Building the Kantorovich potential of seven electrons on 8 sites of a triangular lattice

A finite lattice model has seven electrons, at most two per site. Along two unit vectors at 60°, the sites are A (2,0), B (1,1), C (2,1), D (0,2), E (1,2), F (3,2), G (1,3), H (2,3):

    A
   B C
  D E   F
     G H

The Coulomb pair energy 120/r is rounded to w = 120, 69, 60, 45, 40 at squared distances r² = 1, 3, 4, 7, 9. A pair on one site has w = 240. The mean occupations are ρ = A 0.65, B 0.4, C 1.45, D 0.85, E 0.75, F 0.4, G 1.55, H 0.95. A plan is a mixture of configurations (lists of occupied sites) with these means, and V is the least mean repulsion of any plan. No quantum state with these occupations has less.

The pair energies are
    A   B   C   D   E   F   G   H
A 240 120 120  60  69  45  45  40
B     240 120 120 120  45  60  45
C         240  69 120  69  69  60
D             240 120  40  69  45
E                 240  60 120  69
F                     240  69 120
G                         240 120
H                             240

Given any potential u on the sites, call a configuration's repulsion minus its sum of u its net energy. If c is the lowest of the 1016 net energies, averaging gives V ≥ c + Σ u_i ρ_i. Start from the Fermi–Amaldi potential, 6/7 of Σ_j w_ij ρ_j, rounded: u = A 520, B 595, C 698, D 554, E 707, F 466, G 699, H 585. The lowest is ACDEFGH, with c = 1598 − 520 − 698 − 554 − 707 − 466 − 699 − 585 = −2631, so V ≥ −2631 + 4414.85 = 1783.85.

If every lowest configuration has at most k electrons in a set S, but ρ(S) > k, raising u on S by δ gains δ(ρ(S) − k), until a fuller configuration ties. Each step scans many sets for an S with a large gain. It lists the configurations that are lowest, then one that ties with them soonest and its present net energy.
1. S = BCEG has ρ = 4.15 but gets 3 from ACDEFGH. ACDEGGH has 4 there, at 1858 − 520 − 698 − 554 − 707 − 699 − 699 − 585 = −2604, so δ = 27. Now u = (520, 622, 725, 554, 734, 466, 726, 585), c = −2712, V ≥ 1814.9.
2. S = BCE has ρ = 2.6 but gets 2 from ACDEFGH, ACDEGGH. BCCDGGH has 3 there, at 1962 − 622 − 725 − 725 − 554 − 726 − 726 − 585 = −2701, so δ = 11. Now u = (520, 633, 736, 554, 745, 466, 726, 585), c = −2734, V ≥ 1821.5.
3. S = CEFGH has ρ = 5.1 but gets 5 from ACDEFGH, ACDEGGH, BCCDGGH. CCDEFGH has 6 there, at 1846 − 736 − 736 − 554 − 745 − 466 − 726 − 585 = −2702, so δ = 32. Now u = (520, 633, 768, 554, 777, 498, 758, 617), c = −2894, V ≥ 1824.7.
4. S = ABCE has ρ = 3.25 but gets 3 from ACDEFGH, ACDEGGH, BCCDGGH, CCDEFGH, CCDEGGH. ACCDEGH has 4 there, at 1873 − 520 − 768 − 768 − 554 − 777 − 758 − 617 = −2889, so δ = 5. Now u = (525, 638, 773, 554, 782, 498, 758, 617), c = −2909, V ≥ 1825.95.
5. S = ACFG has ρ = 4.05 but gets 4 from ACCDEGH, ACDEFGH, ACDEGGH, BCCDGGH, BCCEGGH, CCDEFGH, CCDEGGH. ACDEFGG has 5 there, at 1756 − 525 − 773 − 554 − 782 − 498 − 758 − 758 = −2892, so δ = 17. Now u = (542, 638, 790, 554, 782, 515, 775, 617), c = −2977, V ≥ 1826.8.
6. S = AB has ρ = 1.05 but gets at most 1 from ACCDEGH, ACDEFGG, ACDEFGH, ACDEGGH, BCCDGGH, BCCEGGH, CCDEFGH, CCDEGGH. ABCEGGH has 2 there, at 1951 − 542 − 638 − 790 − 782 − 775 − 775 − 617 = −2968, so δ = 9. Now u = (551, 647, 790, 554, 782, 515, 775, 617), c = −2986, V ≥ 1827.25.

The lowest configurations can now be mixed into ρ, and such a plan attains the bound:
probability | configuration | repulsion | sum of u
0.35 | ACDEFGH | 1598 | 4584
0.25 | BCCDGGH | 1962 | 4948
0.1 | ACCDEGH | 1873 | 4859
0.1 | ACDEGGH | 1858 | 4844
0.1 | BCCEGGH | 2190 | 5176
0.05 | ABCEGGH | 1951 | 4937
0.05 | ACDEFGG | 1756 | 4742
Hence V = 0.35·1598 + 0.25·1962 + 0.1·1873 + 0.1·1858 + 0.1·2190 + 0.05·1951 + 0.05·1756 = 1827.25, which is 748.05 below the mean field, ½Σ_ij w_ij ρ_i ρ_j ≈ 2575.3. Relative to that 748.05, the gap was 5.8% initially, 1.7% after step 1, 0.34% after step 3 and 0.060% after step 5.

A state with this density exceeds V by its mean net energy above c. The next configurations are ACCDGGH (1 above), ABCEFGG (5 above), BCCEFGG (9 above), CCDEFGH (9 above), CCDEGGH (9 above) and ACCEGGH (10 above). So any state with this density, quantum or classical, whose repulsion is at most 1827.35 has at least 90% of its probability on the seven lowest ones.